Local energies of the spin-½ Ising cross-coupled ladder with a field along x

Each cell n ∈ ℤ has spins aₙ and bₙ of length ½ (ħ = 1), and

H = Σₙ [aᶻₙaᶻₙ₊₁ + bᶻₙbᶻₙ₊₁ − 2 aᶻₙbᶻₙ − 1.5 (aᶻₙbᶻₙ₊₁ + bᶻₙaᶻₙ₊₁) − 0.5 (aˣₙ + bˣₙ)].

Bound the ground-state energy per cell, e, by Barta's inequality with Jastrow functions.

Bounds are rounded outwards (lower ones down, upper ones and ⟨H⟩ up). Gaps come from the printed bounds.

No off-diagonal element in the z basis is positive. The ground state is then nonnegative, so for any ψ > 0, e is an average of the local energy Hψ/ψ per cell over configurations, and at least its minimum. A pattern lists the sites in the order a₁, b₁, a₂, … and repeats.

For ψ = 1 the local energy is −1.25 on ↑↑, 1.25 on ↑↓, −0.5 on ↑↑↑↓, −0.75 on ↑↑↓↓ and −11/12 on ↑↑↑↑↓↓, and a search of all patterns finds nothing lower than −1.25.

For ψ = Πₙ u^(2 bᶻₙaᶻₙ₊₁), lowering aᶻₙ multiplies ψ by u^(−2bᶻₙ₋₁); lowering bᶻₙ, by u^(−2aᶻₙ₊₁) (with the values before the move).

pattern | local energy | at u = 8/5
↑↑ | −0.75 − 0.5u⁻¹ | −1.0625
↑↓ | 1.75 − 0.5u | 0.9500
↑↑↑↓ | −0.25(u⁻¹ + u) | −0.5563
↑↑↓↓ | −0.25 − 0.5u | −1.0500
↑↑↑↑↓↓ | −5/12 − (1/6)u⁻¹ − (1/3)u | −1.0542

Each piece of the local energy depends on at most four consecutive spins, so a configuration is a path through overlapping words, and the lowest is a cycle. The table shows a few, including the lowest from a search of them all, the pattern ↑↑, so e ≥ −1.0625.

For ψ = Πₙ u^(2 aᶻₙbᶻₙ) v^(2 (aᶻₙaᶻₙ₊₁ + bᶻₙbᶻₙ₊₁)) w^(2 bᶻₙaᶻₙ₊₁), lowering aᶻₙ multiplies ψ by u^(−2bᶻₙ) v^(−2aᶻₙ₋₁ − 2aᶻₙ₊₁) w^(−2bᶻₙ₋₁); lowering bᶻₙ, by u^(−2aᶻₙ) v^(−2bᶻₙ₋₁ − 2bᶻₙ₊₁) w^(−2aᶻₙ₊₁).

pattern | local energy | at u = 13/11, v = 23/25, w = 17/9
↑↑ | −0.75 − 0.5u⁻¹v⁻²w⁻¹ | −1.0146
↑↓ | 1.75 − 0.5uv⁻²w | 0.4313
↑↑↑↓ | −0.125(u⁻¹v⁻²w + u⁻¹v²w⁻¹ + uv⁻²w⁻¹ + uv²w) | −0.6120
↑↑↓↓ | −0.25 − 0.5u⁻¹v²w | −0.9264
↑↓↓↑ | −0.75 − 0.5uv²w⁻¹ | −1.0148
↑↑↑↑↓↓↓↓ | −0.5 − 0.25(u⁻¹w⁻¹ + u⁻¹w) | −1.0116

With words of five spins, the search finds no cycle below the pattern ↑↓↓↑, so e ≥ −1.0148.

For ψ = Πₙ u^(2 aᶻₙbᶻₙ) v^(2 (aᶻₙaᶻₙ₊₁ + bᶻₙbᶻₙ₊₁)) w^(2 aᶻₙbᶻₙ₊₁) t^(2 bᶻₙaᶻₙ₊₁), lowering aᶻₙ multiplies ψ by u^(−2bᶻₙ) v^(−2aᶻₙ₋₁ − 2aᶻₙ₊₁) w^(−2bᶻₙ₊₁) t^(−2bᶻₙ₋₁); lowering bᶻₙ, by u^(−2aᶻₙ) v^(−2bᶻₙ₋₁ − 2bᶻₙ₊₁) w^(−2aᶻₙ₋₁) t^(−2aᶻₙ₊₁).

pattern | local energy | at u = 4/3, v = 5/6, w = 5/3, t = 8/5
↑↑ | −0.75 − 0.5u⁻¹v⁻²w⁻¹t⁻¹ | −0.9525
↑↓ | 1.75 − 0.5uv⁻²wt | −0.8100
↑↑↑↓ | −0.125(u⁻¹v⁻²wt + u⁻¹v²w⁻¹t⁻¹ + uv⁻²w⁻¹t⁻¹ + uv²wt) | −0.7831
↑↑↓↓ | −0.25 − 0.5u⁻¹v²wt | −0.9444
↑↓↓↑ | −0.75 − 0.5uv²w⁻¹t⁻¹ | −0.9236

With words of six spins, the search finds no cycle below the pattern ↑↑, so e ≥ −0.9525.

A matrix-product state of bond dimension 32 gives e ≤ −0.839. Each row below optimizes one factor for every product of z components of its type and of even degree. Distances count places in the order above. The factors printed above were simplified, so a row of the same type can do better. A gap is the distance to −0.839 as a fraction of |e| ≈ 0.839.

products | factors | e ≥ | gap | some lowest patterns | ⟨H⟩ in ψ | time
pairs, distance ≤ 1 | 2 | −1.060 | 26% | ↑↑, ↑↑↓↓, ↑↓↓↑ | −0.614 | 0.01 s
pairs, distance ≤ 2 | 4 | −1.014 | 21% | ↑↑, ↑↓↓↑, ↑↑↑↑↓↓↓↓ | −0.660 | 0.01 s
pairs, distance ≤ 3 | 6 | −0.935 | 11% | ↑↑, ↑↓, ↓↑ | −0.768 | 0.03 s
pairs, distance ≤ 4 | 8 | −0.895 | 6.7% | ↑↑, ↑↓, ↓↑ | −0.797 | 0.04 s
pairs, distance ≤ 5 | 10 | −0.887 | 5.7% | ↑↑, ↓↓, ↑↓↓↑ | −0.802 | 0.1 s
pairs, distance ≤ 6 | 12 | −0.887 | 5.7% | ↑↑, ↓↓, ↑↓↓↑ | not computed | 0.4 s
degree ≤ 4, distance ≤ 3 | 8 | −0.909 | 8.3% | ↑↑, ↑↓, ↓↓ | −0.773 | 0.03 s
degree ≤ 4, distance ≤ 4 | 16 | −0.866 | 3.2% | ↑↑, ↓↓, ↑↓↓↑ | −0.807 | 0.07 s

So local energies and that state give −0.866 ≤ e ≤ −0.839. The lower bound comes from the optimized factors of the row “degree ≤ 4, distance ≤ 4”, by a separate certificate that is not printed. For comparison, locally translation-invariant density matrices on seven spins give e ≥ −0.851 (0.3 s), a gap of 0.012, which is 2.3 times narrower than the 0.027 of local energies. Altogether, with those density matrices, −0.851 ≤ e ≤ −0.839.